Glauber dynamics of the Ising model with mixed couplings in a field on the stack of honeycomb layers

Every site of the stack of honeycomb layers (each site has 3 in-plane bonds and 2 interlayer bonds) has a spin + or −. A configuration's weight has a factor 1/2 per in-plane bond with equal spins, 4/3 per interlayer bond with equal spins and 5 per +. At rate 1 each site is redrawn given the rest. Bound the generator's least nonzero decay rate Δ, for all large periodic systems whose sides are multiples of 6 cells.

All bounds and ranges are rounded outwards (lower limits down, upper ones up). The percentage width comes from the printed bounds.

Dobrushin's bound. A one-site difference between two coupled copies heals at rate 1. It spreads to a neighbour no faster than its influence, the total variation by which it changes that neighbour's law. So Δ ≥ 1 − Σ influence. Throughout, outside neighbours are treated as independent, even if shared or adjacent, which only adds cases. A site's law, as one neighbour (the partner) changes, with one row for each value of its odds:
other neighbours | odds +:− without the partner | P(+) if the partner is +, − | influence (decimals rounded up)
in-plane bond (largest only):
in-plane ++, interlayer ++ | 20:9 | 10/19, 40/49 | 270/931
in-plane ++, interlayer +− | 5:4 | 5/13, 5/7 | 30/91
in-plane ++, interlayer −− | 45:64 | 45/173, 45/77 | 0.3243
in-plane +−, interlayer ++ | 80:9 | 40/49, 160/169 | 1080/8281
in-plane +−, interlayer +− | 5:1 | 5/7, 10/11 | 15/77
in-plane +−, interlayer −− | 45:16 | 45/77, 45/53 | 1080/4081
in-plane −−, interlayer +− | 20:1 | 10/11, 40/41 | 30/451
in-plane −−, interlayer −− | 45:4 | 45/53, 45/47 | 270/2491
interlayer bond:
in-plane +++, interlayer + | 5:6 | 10/19, 5/13 | 35/247
in-plane +++, interlayer − | 15:32 | 5/13, 45/173 | 280/2249
in-plane ++−, interlayer + | 10:3 | 40/49, 5/7 | 5/49
in-plane ++−, interlayer − | 15:8 | 5/7, 45/77 | 10/77
in-plane +−−, interlayer + | 40:3 | 160/169, 10/11 | 70/1859
in-plane +−−, interlayer − | 15:2 | 10/11, 45/53 | 35/583
in-plane −−−, interlayer + | 160:3 | 640/649, 40/41 | 280/26609
in-plane −−−, interlayer − | 30:1 | 40/41, 45/47 | 35/1927
Here 1 − (3·30/91 + 2·35/247) is about −0.27, so it fails.

Pairs. Minus the generator is a sum H of projectors hₓ = 1 − (conditional average over site x), which commute unless adjacent, so H² ≥ H + Σ{h,h′} over bonds. Also {h,h′} ≥ −c(h + h′), with c the two sites' maximal correlation given the rest. The largest distinct values:
bond | their odds without each other | joint weights | c²
in-plane | 5:4, 5:4 | [[25,40], [40,16]] | 1200²/(65·56·65·56) = 900/8281
interlayer | 5:6, 5:6 | [[50,45], [45,72]] | 1575²/(95·117·95·117) = 1225/61009
So the largest c on each bond equals the largest influence, and this gains nothing on Dobrushin.

Clusters. A semidefinite program shares the products in H² among the bonds and the connected sets of k sites, so that each set's Σb{h,h′} + Σah is ≥ 0 for every boundary. Then Δ ≥ 1 − Σa, summed over the sets that contain a site.
k | shapes | boundary cases | Δ ≥ (each a constant) | Δ ≥ (each a depends on the neighbours) | unknowns in the latter | seconds
2 | 2 | 81 | fails (≈ −0.27) | none | 34 | 0.03
3 | 3 | 927 | fails (≈ −0.21) | 0.0317 | 163 | 1
Without the positive products of non-neighbours, k = 3 gives 0.0137.

Upper bound. Δ ≤ ⟨H²⟩/⟨H⟩ for any test function. Take Σεₓuₓ, with u = 1, −1 on +, − and ε changing sign across in-plane bonds only. With dₓ = hₓuₓ, the ratio is 1 + 2Σ_bonds Re(ε*ε′)⟨dd′⟩/Σ_sites |ε|²⟨d²⟩. Each average lies between its extremes over all boundary conditions of a surrounding patch:
patch | ⟨d²⟩ | ⟨dd′⟩ in-plane | ⟨dd′⟩ interlayer | Δ ≤
10 sites (0.02 s) | 0.304 to 0.938 | 0.042 to 0.257 | −0.13 to −0.016 | 0.832
14 sites (0.04 s) | 0.357 to 0.898 | 0.054 to 0.255 | −0.126 to −0.02 | 0.776
20 sites (0.6 s) | 0.371 to 0.861 | 0.069 to 0.247 | −0.117 to −0.024 | 0.704
Per cell, the last is 1 + (−6·0.069 − 4·0.024)/(2·0.861). So 0.0317 ≤ Δ ≤ 0.704, a width of 95% of the upper bound.